Confining the equilibrium size of ¹Σ⁺ in two electrons on charges 3/2, 1 and 1/2 (line)

Two electrons move in the continuum around fixed point charges: X(1), X(2) and X(3) lie on a line in that order, with spacing R. In atomic units Ĥ = h₁ + h₂ + 1/r₁₂ + C/R, with h = −∇²/2 − (3/2)/r_X(1) − 1/r_X(2) − (1/2)/r_X(3). Here C/R is the centres' exact repulsion, so C is (1/2)/1 + (3/2)/1 + (3/4)/2 = 2.375. The point group is C∞v, of whose rotations about the z axis only multiples of 45° are used to sort the states. E(R) is the lowest level in ¹Σ⁺ (totally symmetric). Where is its minimum, with the shape held fixed?

Bounds are rounded outwards (lower ones down, upper ones up), and each chord's constant term comes from its rounded slope. Gaps and percentages come from the printed numbers, and the gaps are rounded up.

At each size, h is replaced by certified lower bounds on its levels, and 1/r₁₂ by the smaller (Q r₁₂ Q)⁻¹ on a set Q of orbital pairs. That is Bazley's lower bound on E, and it also gives a ρ below the next level. A normalized ψ of K correlated Gaussians gives the upper bound λ, with residual r = (Ĥ − λ)ψ. For a shift c that makes Ĥ + c positive, (Ĥ − E)(Ĥ − ρ)/(Ĥ + c) ≥ 0. This weighted form of Temple's inequality puts E within the gap μ(ρ + c)/(ρ − λ) of λ, for a certified μ ≥ ⟨r|(Ĥ + c)⁻¹|r⟩, rounded up far enough to cover the rounding of λ. An uncertified scan with a small basis locates the well and guides the choice of sizes. At R = 1.57, where ρ = −1.166 and c = 6.088:

K | λ | weighted gap
8 | −1.712 | 0.0342·4.922/0.546 ≤ 0.309
16 | −1.7256 | 0.00796·4.922/0.5596 ≤ 0.0701
32 | −1.7286 | 0.00146·4.922/0.5626 ≤ 0.0128
64 | −1.72916 | 0.000168·4.922/0.56316 ≤ 0.00147
128 | −1.729227 | 1.36×10⁻⁵·4.922/0.563227 ≤ 0.000119
256 | −1.7292320 | 1.38×10⁻⁶·4.922/0.5632320 ≤ 0.0000121

The well's lowest upper bound is U = −1.7292320, at R = 1.57. Other sizes, each with its own c, can do with fewer Gaussians where they lie well above that:

R | Bazley | ρ | K | λ | weighted gap | best lower bound L | seconds
0.7 | −1.2675 | −0.041 | 8 | −1.208 | 0.0330·6.167/1.167 ≤ 0.175 | −1.2675 | 5.4
1.2 | −1.7323 | −0.940 | 64 | −1.69198 | 0.000156·5.081/0.75198 ≤ 0.00106 | −1.69304 | 8.1
1.42 | −1.7611 | −1.095 | 128 | −1.724636 | 1.43×10⁻⁵·4.833/0.629636 ≤ 0.000110 | −1.724746 | 12
1.51 | −1.7630 | −1.140 | 256 | −1.7285380 | 1.47×10⁻⁶·4.888/0.5885380 ≤ 0.0000123 | −1.7285503 | 34
1.547 | −1.7636 | −1.156 | 256 | −1.7291193 | 1.40×10⁻⁶·4.709/0.5731193 ≤ 0.0000116 | −1.7291309 | 31
1.561 | −1.7633 | −1.162 | 256 | −1.7292092 | 1.41×10⁻⁶·4.717/0.5672092 ≤ 0.0000118 | −1.7292210 | 32
1.57 | −1.7633 | −1.166 | 256 | −1.7292320 | 1.38×10⁻⁶·4.922/0.5632320 ≤ 0.0000121 | −1.7292441 | 31
1.585 | −1.7631 | −1.172 | 256 | −1.7292118 | 1.49×10⁻⁶·4.73/0.5572118 ≤ 0.0000127 | −1.7292245 | 30
1.597 | −1.7625 | −1.176 | 256 | −1.7291458 | 1.42×10⁻⁶·4.737/0.5531458 ≤ 0.0000122 | −1.7291580 | 29
1.63 | −1.7615 | −1.188 | 256 | −1.7287514 | 1.23×10⁻⁶·4.755/0.5407514 ≤ 0.0000109 | −1.7287623 | 35
1.71 | −1.7583 | −1.217 | 128 | −1.726681 | 1.50×10⁻⁵·4.795/0.509681 ≤ 0.000142 | −1.726823 | 11
1.9 | −1.7475 | −1.272 | 128 | −1.717485 | 1.38×10⁻⁵·4.678/0.445485 ≤ 0.000145 | −1.717630 | 11
2.4 | −1.7071 | −1.369 | 64 | −1.68344 | 0.000164·4.842/0.31444 ≤ 0.00253 | −1.68597 | 6.9
3.5 | −1.6413 | −1.487 | 64 | −1.62613 | 0.000130·4.835/0.13913 ≤ 0.00452 | −1.63065 | 6.3
5.5 | −1.6062 | −1.535 | 8 | −1.5973 | 0.0103·5.034/0.0623 ≤ 0.8323 | −1.6062 | 5.7
9 | −1.6134 | −1.530 | 8 | −1.6059 | 0.00982·5.207/0.0759 ≤ 0.6737 | −1.6134 | 4.4

Scaling lengths by R turns R²Ĥ into a kinetic energy plus R times a fixed potential, so R²E is concave and lies above its chords. Between sizes a and b, R²(E − U) is therefore at least its own chord less |U|(R − a)(b − R). Give each size with L > U the reach w = R√((L − U)/|U|), rounded down. By Cauchy–Schwarz, E stays above U between two sizes whose reaches add up to more than the step between them:

R | L − U | w | w + next w, against the step
0.7 | 0.4617320 | 0.361 | 0.534 > 0.5
1.2 | 0.0361920 | 0.173 | 0.2453 > 0.22
1.42 | 0.0044860 | 0.0723 | 0.1022 > 0.09
1.51 | 0.0006817 | 0.0299 | 0.0417 > 0.037
1.547 | 0.0001011 | 0.0118 | 0.01573 > 0.014
1.561 | 0.0000110 | 0.00393 | —
1.57 | −0.0000121 | no reach | —
1.585 | 0.0000075 | 0.0033 | 0.0137 > 0.012
1.597 | 0.0000740 | 0.0104 | 0.0372 > 0.033
1.63 | 0.0004697 | 0.0268 | 0.0906 > 0.08
1.71 | 0.0024090 | 0.0638 | 0.2188 > 0.19
1.9 | 0.0116020 | 0.155 | 0.534 > 0.5
2.4 | 0.0432620 | 0.379 | 1.214 > 1.1
3.5 | 0.0985820 | 0.835 | 2.295 > 2
5.5 | 0.1230320 | 1.46 | 3.78 > 3.5
9 | 0.1158320 | 2.32 | —

For small R, uniting the centres and dropping the electrons' repulsion (1s², charge 3) gives E ≥ −9 + 2.375/R, which is at least −1.09 up to R = 0.3. Its reach there is 0.182, and 0.543 > 0.4 joins it to R = 0.7. Over R ≤ 9, then, E is lowest between R = 1.561 and 1.585 (±0.76%), which proves a local minimum. The chords there, rounded down to R²E ≥ 4.2477988 − 5.4205176R and 4.2979837 − 5.4524825R, keep E above −1.729250 and −1.729274, so that minimum is in [−1.729274, −1.7292320]. Reaching R = 5.5 from there costs at least 0.1230320. The minimum is between 0.1042320 and 0.104274 below separated centres with one 1s electron on a charge 3/2 and one 1s electron on a charge 1 (−9/8 − 1/2 = −1.625), a depth known to ±0.020%. Other ways of breaking up, or of changing shape, may lie lower. Bazley's bounds alone first exceed U at R = 0.7 and 2.4, going outwards.